Closed-form bounds for a C₂₂H₁₆ hydrocarbon with two hexagons and two octagons in the Hubbard model

The molecule is C₂₂H₁₆, with the SMILES C1=CC=C2C=CC3=C(C=CC2=C1)C=CC1=CC=CC=C1C=C3. Its 22 carbons, numbered in that order, have one π orbital each, and the 25 bonds are 1–2–…–12, 13–14–…–22, 1–12, 4–11, 7–22, 8–13 and 15–20. The Hamiltonian is H = −t Σ hᵢⱼ + U Σ nᵢ↑nᵢ↓, where hᵢⱼ = Σσ (c†ᵢσ cⱼσ + h.c.) hops along a bond. Here t = 1 and U = 4, so energies are in units of t.

We bracket E₀, the lowest energy of this finite lattice model with 22 π electrons, from the bond graph and its spectrum. Working figures are rounded, while bounds come from interval arithmetic.

Bounds are rounded outwards (lower ones down, upper ones up), and working figures to the nearest. Gaps and percentages come from the printed bounds.

The graph is bipartite, with the 11 atoms 1, 3, 5, 7, 9, 11, 13, 15, 17, 19 and 21 on one sublattice and 11 on the other, so by Lieb's theorem the ground state has spin 0. Its adjacency matrix A has two zero eigenvalues, and the others are ±x, where y = x² solves y¹⁰ − 25y⁹ + 266y⁸ − … + 400 = 0. So x = 2.3772, 2.2470, 2, 1.6511, 1.4142 (twice), 1.2739, 1, 0.8019 and 0.5550. Dropping the repulsion gives E₀ ≥ −2Σx ≥ −29.469.

Langer and Mattis's bound splits H − 22 by spin, into two copies of Tσ + Σsᵢ(nᵢσ − ½), where Tσ is one spin's hopping and sᵢ = 2nᵢ,−σ − 1 = ±1 is conserved. With s the diagonal matrix of those signs, each is at least −½tr√(A² + 1 − (As + sA)). Changing sign on one sublattice reverses only the last term, so by concavity it can be dropped:
E₀ ≥ 22 − tr√(A² + 1) ≈ 22 − 2(2.5790 + 2.4595 + 2.2361 + 1.9303 + 2×1.7320 + 1.6195 + 1.4142 + 1.2818 + 1.1437) − 2×1 = −16.2562, and the certified bound is E₀ ≥ −16.257.

Counting closed walks avoids the eigenvalues. From tr A² = 50, Jensen's inequality gives E₀ ≥ 22 − 22√(25/11 + 1) ≥ −17.800. The graph has 25 bonds, 34 two-bond paths, 46 three-bond paths, six three-armed stars and two 6-cycles, so tr A⁴ = 2×25 + 4×34 = 186 and tr A⁶ = 2×25 + 12×34 + 6×46 + 12×6 + 12×2 = 830. The Gauss rule with these moments of y = x² has nodes at the roots of 199y² − 1120y + 863, 0.9214 and 4.7068, with weights 14.1462 and 7.8538. It can only overestimate √(y + 1), whose fourth derivative is negative, so E₀ ≥ −16.371, which recovers 93% of the 1.543 that Jensen lost.

For upper bounds, let the two spins fill the negative levels of −A with opposite staggered potentials ±Δ. At Δ = 1.5, with ω = √(x² + Δ²), each eigenvalue ±x contributes −x²/ω to the hopping energy and Δ/ω to the total staggered moment.

x | eigenvalues | ω | x²/ω | Δ/ω
2.3772 | 2 | 2.8109 | 2.0104 | 0.5336
2.2470 | 2 | 2.7017 | 1.8688 | 0.5552
2.0000 | 2 | 2.5000 | 1.6000 | 0.6000
1.6511 | 2 | 2.2307 | 1.2221 | 0.6724
1.4142 | 4 | 2.0615 | 0.9701 | 0.7276
1.2739 | 2 | 1.9679 | 0.8246 | 0.7622
1.0000 | 2 | 1.8028 | 0.5547 | 0.8320
0.8019 | 2 | 1.7009 | 0.3781 | 0.8819
0.5550 | 2 | 1.5994 | 0.1926 | 0.9379
0.0000 | 2 | 1.5000 | 0.0000 | 1.0000

The hopping energy is −21.1830, and the moment per atom is m = 0.74822. Each atom's double occupancy is (1 − mᵢ²)/4, and uneven moments only lower the total, so this spin-density wave's repulsion is at most 22(1 − m²) ≈ 9.6837, and E₀ ≤ −11.499. A self-consistent unrestricted determinant reaches −11.525, with |n↑ − n↓| = 0.78 (5, 10, 14, 21), 0.77 (3, 6, 9, 12, 13, 16, 19, 22), 0.76 (1, 2, 17, 18), 0.69 (7, 8) and 0.68 (4, 11, 15, 20) on the atoms in brackets.

A product of singlets puts the six-electron ground state on the hexagons {1, 2, 3, 4, 11, 12} and {15, 16, 17, 18, 19, 20} (at most −3.6687 each) and the two-electron one on 5–6, 7–8, 9–10, 13–14 and 21–22 (2 − √8 = −0.8284 each). The other eight bonds average to zero, so E₀ ≤ −11.479.

With the unrestricted determinant, −16.257 ≤ E₀ ≤ −11.525, a gap of 41% of that state's binding energy from separate atoms. Redoing the closed-form constructions at other U gives:

U | E₀ ≥ | ≤ spin-density wave | ≤ product of singlets | gap to the best of these
0.5 | −27.097 | −26.743 | −23.378 | 1.3%
1 | −24.974 | −24.038 | −21.009 | 3.9%
2 | −21.393 | −18.799 | −16.999 | 14%
8 | −10.547 | −6.113 | −6.456 | 63%
16 | −5.930 | −3.107 | −3.351 | 77%